24 free fermions in a polyomino of 16 squares

· · A · · ·
· · B C D ·
· · E F G H
I J K L M ·
N O P · · ·

A to P are unit squares. Spinless fermions fill the lowest 24 levels λₙ of the continuum −∇² in their union, which has hard walls. Bound each level and the total energy. Is Weyl's two-term formula a bound?

Bounds are rounded outwards (lower ones down, upper ones up). Gaps and percentages come from the printed numbers.

With area 16, the Li–Yau bound on the sum is 2π×24²/16 ≥ 226.1. Cutting the region into rectangles, and freeing each side that isn't entirely wall, lowers every level. A rectangle's levels are π² times the sum of (half-waves/length)² along x and y:

piece | size | hard on | levels/π²
ABE | 1×3 | left, top | (1/2)² + (1/6)² = 5/18; (1/2)² + (1/2)² = 1/2; (1/2)² + (5/6)² = 17/18; (1/2)² + (7/6)² = 29/18; too high: (3/2)² + (1/6)² = 41/18
CDFGLM | 2×3 | bottom, top | 0 + (1/3)² = 1/9; (1/2)² + (1/3)² = 13/36; 0 + (2/3)² = 4/9; (1/2)² + (2/3)² = 25/36; 0 + 1 = 1; 1 + (1/3)² = 10/9; (1/2)² + 1 = 5/4; 1 + (2/3)² = 13/9; 0 + (4/3)² = 16/9; too high: 1 + 1 = 2
H | 1×1 | right, bottom, top | (1/2)² + 1 = 5/4; too high: (3/2)² + 1 = 13/4
IJKNOP | 3×2 | left, bottom | (1/6)² + (1/4)² = 13/144; (1/2)² + (1/4)² = 5/16; (1/6)² + (3/4)² = 85/144; (5/6)² + (1/4)² = 109/144; (1/2)² + (3/4)² = 13/16; (5/6)² + (3/4)² = 181/144; (7/6)² + (1/4)² = 205/144; (1/6)² + (5/4)² = 229/144; (1/2)² + (5/4)² = 29/16; (7/6)² + (3/4)² = 277/144; too high: (5/6)² + (5/4)² = 325/144

Hard partitions raise every level:

piece | size | levels/π²
A, H, P | 1×1 | 1 + 1 = 2; too high: 1 + 2² = 5
BCDEFGKLM | 3×3 | (1/3)² + (1/3)² = 2/9; (1/3)² + (2/3)² = 5/9; (2/3)² + (1/3)² = 5/9; (2/3)² + (2/3)² = 8/9; (1/3)² + 1 = 10/9; 1 + (1/3)² = 10/9; (2/3)² + 1 = 13/9; 1 + (2/3)² = 13/9; (1/3)² + (4/3)² = 17/9; (4/3)² + (1/3)² = 17/9; 1 + 1 = 2; (2/3)² + (4/3)² = 20/9; (4/3)² + (2/3)² = 20/9; 1 + (4/3)² = 25/9; (4/3)² + 1 = 25/9; too high: (1/3)² + (5/3)² = 26/9
IJNO | 2×2 | (1/2)² + (1/2)² = 1/2; (1/2)² + 1 = 5/4; 1 + (1/2)² = 5/4; 1 + 1 = 2; (1/2)² + (3/2)² = 5/2; (3/2)² + (1/2)² = 5/2; too high: 1 + (3/2)² = 13/4

Crouzeix–Raviart levels μₙ on triangles of diameter at most h give 1/λₙ ≤ 1/μₙ + (0.1893h)² (Liu). This proves λ₂₆ ≥ 26.5, which lets the Lehmann–Goerisch method turn 25 piecewise polynomial Ritz functions into lower bounds. Level by level, there are four lower bounds and two upper ones:

n | ≥ cut | ≥ enclosing 6×5 box | ≥ Liu | ≥ Lehmann | ≤ Ritz | ≤ partitioned
1 | 0.89 | 0.66 | 1.99 | 2.0113 | 2.0114 | 2.20
2 | 1.09 | 1.49 | 3.32 | 3.3463 | 3.3464 | 4.94
3 | 2.74 | 1.85 | 4.87 | 4.9210 | 4.9211 | 5.49
4 | 3.08 | 2.67 | 5.14 | 5.1866 | 5.1867 | 5.49
5 | 3.56 | 2.86 | 6.68 | 6.7436 | 6.7437 | 8.78
6 | 4.38 | 3.82 | 8.34 | 8.4374 | 8.4376 | 10.97
7 | 4.93 | 4.04 | 9.30 | 9.4373 | 9.4375 | 10.97
8 | 5.82 | 4.64 | 10.11 | 10.2343 | 10.2344 | 12.34
9 | 6.85 | 4.78 | 10.98 | 11.1072 | 11.1073 | 12.34
10 | 7.47 | 5.96 | 12.29 | 12.4393 | 12.4395 | 14.26
11 | 8.01 | 6.02 | 12.34 | 12.5051 | 12.5053 | 14.26
12 | 9.32 | 6.59 | 13.45 | 13.6580 | 13.6582 | 18.65
13 | 9.86 | 7.24 | 13.52 | 13.7156 | 13.7158 | 18.65
14 | 10.96 | 7.41 | 15.30 | 15.5493 | 15.5495 | 19.74
15 | 12.33 | 7.93 | 16.33 | 16.5931 | 16.5933 | 19.74
16 | 12.33 | 8.43 | 17.91 | 18.2326 | 18.2331 | 19.74
17 | 12.40 | 8.78 | 18.53 | 18.8327 | 18.8332 | 19.74
18 | 14.05 | 10.14 | 19.35 | 19.7318 | 19.7326 | 19.74
19 | 14.25 | 10.26 | 19.37 | 19.7391 | 19.7393 | 21.94
20 | 15.69 | 10.40 | 20.44 | 20.8576 | 20.8586 | 21.94
21 | 15.90 | 10.70 | 21.01 | 21.4484 | 21.4497 | 24.68
22 | 17.54 | 10.96 | 22.64 | 23.0782 | 23.0834 | 24.68
23 | 17.88 | 11.44 | 23.73 | 24.2627 | 24.2692 | 27.42
24 | 18.98 | 12.33 | 24.70 | 25.2772 | 25.2963 | 27.42

Below, bracketing sums the cut and partitioned columns, and the finer Liu row and the last row sum theirs. The other rows are separate runs. Rows with a polynomial degree use Lehmann–Goerisch and Ritz, on meshes that are plain or graded towards the re-entrant corners. Liu's totals are compared with the last upper bound.

method | size | total ≥ | total ≤ | gap/upper | time
bracketing | 4 and 5 pieces | 230 | 387 | 41% | –
Liu, h = 0.50 | 362 edges | 267.9 | – | 21% | 0.1 s
Liu, h = 0.13 | 6056 edges | 331.6 | – | 1.7% | 1.4 s
degree 2 | 107 functions | no bound, as Ritz value 25 is 30.95 | 372.8 | – | 10 ms
degree 3 | 256 functions | 307 | 340 | 9.7% | 60 ms
degree 3, graded | 766 functions | 318 | 339 | 6.2% | 0.1 s
degree 5, graded | 3646 functions | 337.345 | 337.384 | 0.012% | 0.5 s

With perimeter 22, Weyl's (16λ − 22√λ)/(4π) = n − 1/2 gives 2.62, 3.89, 5.05, 6.16, 7.23, 8.28, 9.30, 10.3, 11.3, 12.3, 13.3, 14.2, 15.2, 16.1, 17.1, 18.0, 18.9, 19.9, 20.8, 21.7, 22.6, 23.6, 24.5, 25.4. It is over 0.6% too high for n = 1, 2, 3, 4, 5, 8, 9, 11, 12, 13, 14, 15, 18, 19, 20, 21, 22 and 23 and over 0.6% too low for n = 6, 7, 10 and 16, so it bounds the levels from neither side. Its total is 348.